Contact forces on a line: energy bounds for AAAABC with masses 6 : 3 : 2

Particles on a continuous line, at zero total momentum, have H = Σpᵢ²/2mᵢ − Σgᵢⱼ δ(xᵢ − xⱼ), with ħ = 1, masses m_A = 6, m_B = 3 and m_C = 2, and couplings g_AA = 0, g_AB = 3, g_AC = 1 and g_BC = −1. Like particles are bosons. Bound the bottom E of the spectrum of AAAABC, and test its stability.

Bounds given as decimals are rounded outwards (lower ones down, upper ones up), and decimal values of ε down. Percentages come from the printed numbers.

Pairs. If the kinetic energy is shared out as Σaᵢⱼpᵢⱼ², with pᵢⱼ conjugate to xᵢ − xⱼ, each attractive pair contributes at least −g²/4a. With μ the reduced mass, the naive a = 1/(10μ) drops the pairs' overall motion, and Hall and Post's a = (mᵢ + mⱼ)/(2μΣm) does not. Their optimized version also mixes spectators' momenta into each pᵢⱼ (particles are numbered alphabetically). Percentages are gaps to the best upper bound, relative to its size.
The attractive pairs AB and AC get a = (1/20, 1/15) and E ≥ 4 × (−45) + 4 × (−15/4) = −195 (301%), or a = (9/116, 8/87) and E ≥ 4 × (−29) + 4 × (−87/32) = −1015/8 (161%). With p₁₅ = (p₁ − p₅)/2 − (20/129)(p₂ + p₃ + p₄) − (3/86)p₆ and p₁₆ = (p₁ − p₆)/2 + (185/708)(p₂ + p₃ + p₄) + (18/59)p₅, the shares can be a = (0.18094, 0.099241), rounded down, and E ≥ −59.82 (23%).

Orderings. Cut space into the orderings of the particles, and split each contact's g into shares y and y′ for the two orderings that meet there. In one ordering, give the particles numbers u that step up by y from left to right. Completing the squares |∂ᵢΨ + 2mᵢuᵢΨ|², with Σmu shifted to 0, absorbs those shares and leaves the energy ε = −2[Σmu² − (Σmu)²/Σm], so E ≥ min ε. One choice is y = g/2. Another is Barta's, 2mᵢuᵢ = −∂ᵢ ln ψ for ψ = exp(−Σκᵢⱼ|xᵢ − xⱼ|) with κ = μg, and then ε is ψ's local energy. Mirror images are counted together.
Here κ = 0 (AA), 6 (AB), 3/2 (AC) and −6/5 (BC).
ordering | ε for y = g/2 | 2mu from ψ | its ε
AAAABC | −423/29 | −15/2, −15/2, −15/2, −15/2, 126/5, 24/5 | −2607/20
AAAACB | −27/29 | −15/2, −15/2, −15/2, −15/2, 36/5, 114/5 | −2367/20
AAABAC | −3204/29 | −15/2, −15/2, −15/2, 66/5, 9/2, 24/5 | −1011/20
AAABCA | −810/29 | −15/2, −15/2, −15/2, 66/5, 9/5, 15/2 | −243/5
AAACAB | −36 | −15/2, −15/2, −15/2, 21/5, −9/2, 114/5 | −534/5
AAACBA | −612/29 | −15/2, −15/2, −15/2, 21/5, 54/5, 15/2 | −213/5
AABAAC | −3564/29 | −15/2, −15/2, 6/5, 9/2, 9/2, 24/5 | −75/4
AABACA | −4788/29 | −15/2, −15/2, 6/5, 9/2, 9/5, 15/2 | −84/5
AABCAA | −873/29 | −15/2, −15/2, 6/5, −6/5, 15/2, 15/2 | −387/20
AACAAB | −972/29 | −15/2, −15/2, 6/5, −9/2, −9/2, 114/5 | −399/4
AACABA | −4068/29 | −15/2, −15/2, 6/5, −9/2, 54/5, 15/2 | −711/20
ABAAAC | −2628/29 | −15/2, −54/5, 9/2, 9/2, 9/2, 24/5 | −699/20
ABAACA | −3420/29 | −15/2, −54/5, 9/2, 9/2, 9/5, 15/2 | −33
ACAAAB | −756/29 | −15/2, −9/5, −9/2, −9/2, −9/2, 114/5 | −486/5
BAAAAC | −396/29 | −114/5, 9/2, 9/2, 9/2, 9/2, 24/5 | −1983/20
Halving is limited by AABACA, where u = (0, 0, 3/2, 3, 7/2, 4) and E ≥ −2[725/4 − (107/2)²/29] = −4788/29 (240%). Barta's choice is limited by AAAABC, and gives E ≥ −2607/20 (168%).

Best shares. Maximizing min ε, with y + y′ ≥ g at each contact, is a convex problem, whose solution is rounded here. The last column compares its multipliers with the orderings' probabilities in the best one-term trial state, each rounded so that they add up to 1.
ordering | y | ε | probability
AAAABC | 0, 0, 0, 3.1, −2.09 | −52.91 | 0.127 / 0.065
AAAACB | 0, 0, 0, 1.81, 1.09 | −53.10 | 0.021 / 0.017
AAABAC | 0, 0, 2.03, −0.1, 0.05 | −52.84 | 0.124 / 0.120
AAABCA | 0, 0, 2.51, −1.62, 0.95 | −53.04 | 0.045 / 0.051
AAACAB | 0, 0, 1.22, −0.81, 2.72 | −52.67 | 0.029 / 0.020
AAACBA | 0, 0, 1.27, 0.62, 0.28 | −53.31 | 0.027 / 0.033
AABAAC | 0, 0.98, 0.97, 0, 0.4 | −52.67 | 0.126 / 0.159
AABACA | 0, 1.28, 0.49, −0.09, 0.6 | −52.67 | 0.045 / 0.068
AABCAA | 0, 1.49, −0.5, 1.09, 0 | −53.04 | 0.032 / 0.047
AACAAB | 0, 0.77, −0.22, 0, 2.76 | −52.85 | 0.036 / 0.027
AACABA | 0, 0.83, −0.27, 1.51, 0.24 | −52.85 | 0.034 / 0.044
ABAAAC | −0.05, 2.02, 0, 0, 0.56 | −52.94 | 0.128 / 0.151
ABAACA | 0.13, 1.72, 0, 0.17, 0.44 | −53.04 | 0.047 / 0.065
ACAAAB | 0.38, 0.23, 0, 0, 2.87 | −52.71 | 0.050 / 0.040
BAAAAC | 3.05, 0, 0, 0, 0.62 | −53.04 | 0.129 / 0.093
So E ≥ −53.31, and with six decimals in y, E ≥ −52.89 (8.9%, 0.1 s).

Upper bounds. The state exp(−Σ c × gap between neighbours) is continuous if each rate c depends only on the two groups that the gap separates, and an ordering then has weight Π1/c, as does its mirror image.
Barta's ψ has c = 15/2 (A|AAABC), 114/5 (B|AAAAC), 24/5 (C|AAAAB), 15 (AA|AABC), 183/10 (AB|AAAC), 93/10 (AC|AAAB), 30 (BC|AAAA), 45/2 (AAA|ABC) and 69/5 (AAB|AAC), and the weighted mean of its ε gives E ≤ −42.38. Rates (11, 18, 4.7, 19, 20, 13, 24, 24, 18) give −47.60, and a sum of six such terms gives −48.58 (12 s).

Result. The same method bounds the fragments, whose energies are the break-up thresholds. For the whole cluster, −52.89 ≤ E ≤ −48.58. The thresholds obey E(AAAAB) ≥ −48.00, E(AAABC) ≥ −36.38, E(AAAB) + E(AC) ≥ −34.53 and E(AAC) + E(AAB) ≥ −22.44, and the rest are no lower than the last, so AAAABC is stable by at least 0.58.